Bound states of a waveguide junction with four leads

· · · · · A →
← B · C · D ·
· E F G H I →
· J · · K · ·
← L · · · · ·

The lettered columns are 3, 2, 3, 2 and 3 wide, and the rows, from the top, 2, 2, 2, 3 and 2 high. Each arrow continues its row or column to infinity. With hard walls, bound the eigenvalues λₙ of −∇² below the continuum.

Bounds are rounded outwards (lower ones down, upper ones up). Gaps and binding energies come from the printed numbers.

The leads are 2 wide, so the continuum's edge is π²/4 = 2.467401. Cutting off the leads and separating these pieces, with Neumann conditions on all sides that aren't entirely wall, can only lower any level that lies below the edge:

piece | size | hard on | levels/π²
ADI | 3×6 | bottom, top | 0 + (1/6)² = 1/36; 0 + (1/3)² = 1/9; (1/3)² + (1/6)² = 5/36; (1/3)² + (1/3)² = 2/9; too high: 0 + (1/2)² = 1/4
B | 3×2 | right, top | (1/6)² + (1/4)² = 13/144; too high: (1/2)² + (1/4)² = 5/16
CG | 3×4 | bottom, top | 0 + (1/4)² = 1/16; (1/3)² + (1/4)² = 25/144; too high: 0 + (1/2)² = 1/4
E | 3×2 | left | (1/6)² + 0 = 1/36; too high: (1/2)² + 0 = 1/4
F | 2×2 | bottom, top | too high: 0 + (1/2)² = 1/4
H | 2×2 | top | 0 + (1/4)² = 1/16; too high: (1/2)² + (1/4)² = 5/16
JL | 3×5 | right, bottom | (1/6)² + (1/10)² = 17/450; (1/6)² + (3/10)² = 53/450; too high: (1/2)² + (1/10)² = 13/50
K | 2×3 | left, right, bottom | too high: (1/2)² + (1/6)² = 5/18

With eleven values below 1/4, at most eleven levels lie there. Hard walls around ADI (3×6, with 5/36 and 2/9), BEJL (3×9, with 10/81, 13/81 and 2/9) and CG (3×4, with 25/144) prove at least six.

Cut each lead off. A hard wall at the cut raises the levels. A Robin wall with the coefficient κ = √(t − ε), where t is that lead's threshold, can only lower any level that lies below the energy ε. With ε at the edge, finite elements (Lehmann–Goerisch from below, Ritz from above) bracket the count:

lead kept, in widths | Robin levels ≥ | hard levels ≤ | count | time
0 | 1.039, 1.112, 1.303, 1.418, 1.614, 1.822, 2.100, 2.405, 2.833 | 1.109, 1.301, 1.423, 1.511, 1.925, 2.179, 2.264, 2.722 | 7 to 8 | 0.6 s
1/2 | 1.077, 1.203, 1.399, 1.422, 1.753, 1.936, 2.125, 2.428, 2.686 | 1.083, 1.221, 1.415, 1.431, 1.809, 2.012, 2.161, 2.578 | 7 to 8 | 0.7 s
3/2 | 1.079, 1.212, 1.408, 1.424, 1.778, 1.968, 2.137, 2.439, 2.559 | 1.080, 1.213, 1.409, 1.426, 1.781, 1.973, 2.141, 2.493 | 7 to 8 | 1.0 s

Putting ε at each level gives the lower bounds below, and trial tails that decay at the rate κ give the upper ones. Binding is the edge minus the upper bound.

n | κ | lower | upper | binding/edge | gap/binding
1 | 1.177 | 1.07975 | 1.07979 | 56.2% | 0.0029%
2 | 1.12 | 1.21228 | 1.21232 | 50.9% | 0.0032%
3 | 1.028 | 1.40870 | 1.40873 | 42.9% | 0.0028%
4 | 1.02 | 1.42496 | 1.42499 | 42.2% | 0.0029%
5 | 0.8291 | 1.77970 | 1.77977 | 27.9% | 0.010%
6 | 0.705 | 1.97020 | 1.97023 | 20.1% | 0.0060%
7 | 0.5729 | 2.13902 | 2.13909 | 13.3% | 0.021%
8 | 0.1252 | 2.451677 | 2.451706 | 0.64% | 0.18%

So exactly eight levels lie below the edge, and the hard walls miss one. The maps give the trial probabilities in percent (uncertified), with the sign of ψ, or ± where both signs matter.

n = 1, with under 1% in the leads:
 ·  ·  ·  · <1
13  · <1  · <1
47  2 <1 <1 <1
34  ·  · <1  ·
 4  ·  ·  ·  ·

n = 2, with 2% in the leads:
  ·   ·   ·   · +16
 <1   ·  <1   · +49
 <1  <1  +1  +2 +30
 <1   ·   ·  <1   ·
 <1   ·   ·   ·   ·

n = 3, with 2% in the leads:
  ·   ·   ·   ·  <1
 −8   · −10   ·  <1
−10  −2 −17  −2  <1
+29   ·   ·  <1   ·
+20   ·   ·   ·   ·

n = 4, with 1% in the leads (rounding makes the sum 99%):
  ·   ·   ·   ·  <1
 −5   · +23   ·  −1
 −5  ±1 +40  +4  <1
+11   ·   ·  <1   ·
 +8   ·   ·   ·   ·

n = 5, with 5% in the leads:
  ·   ·   ·   · +37
 <1   ·  +1   · ±14
 <1  <1  ±2  −9 −30
 <1   ·   ·  −2   ·
 <1   ·   ·   ·   ·

n = 6, with 8% in the leads:
  ·   ·   ·   ·  <1
+29   ·  <1   ·  <1
±12  <1  <1  <1  <1
±28   ·   ·  <1   ·
+23   ·   ·   ·   ·

n = 7, with 4% in the leads:
  ·   ·   ·   ·  +6
 <1   ·  −4   ·  ±4
 <1  −1  ±8 +46 ±11
 <1   ·   · +16   ·
 <1   ·   ·   ·   ·

n = 8, with 50% in the leads:
  ·   ·   ·   ·  <1
+11   ·  +1   ·  <1
−11  −7  ±1  <1  <1
+11   ·   ·  <1   ·
 −8   ·   ·   ·   ·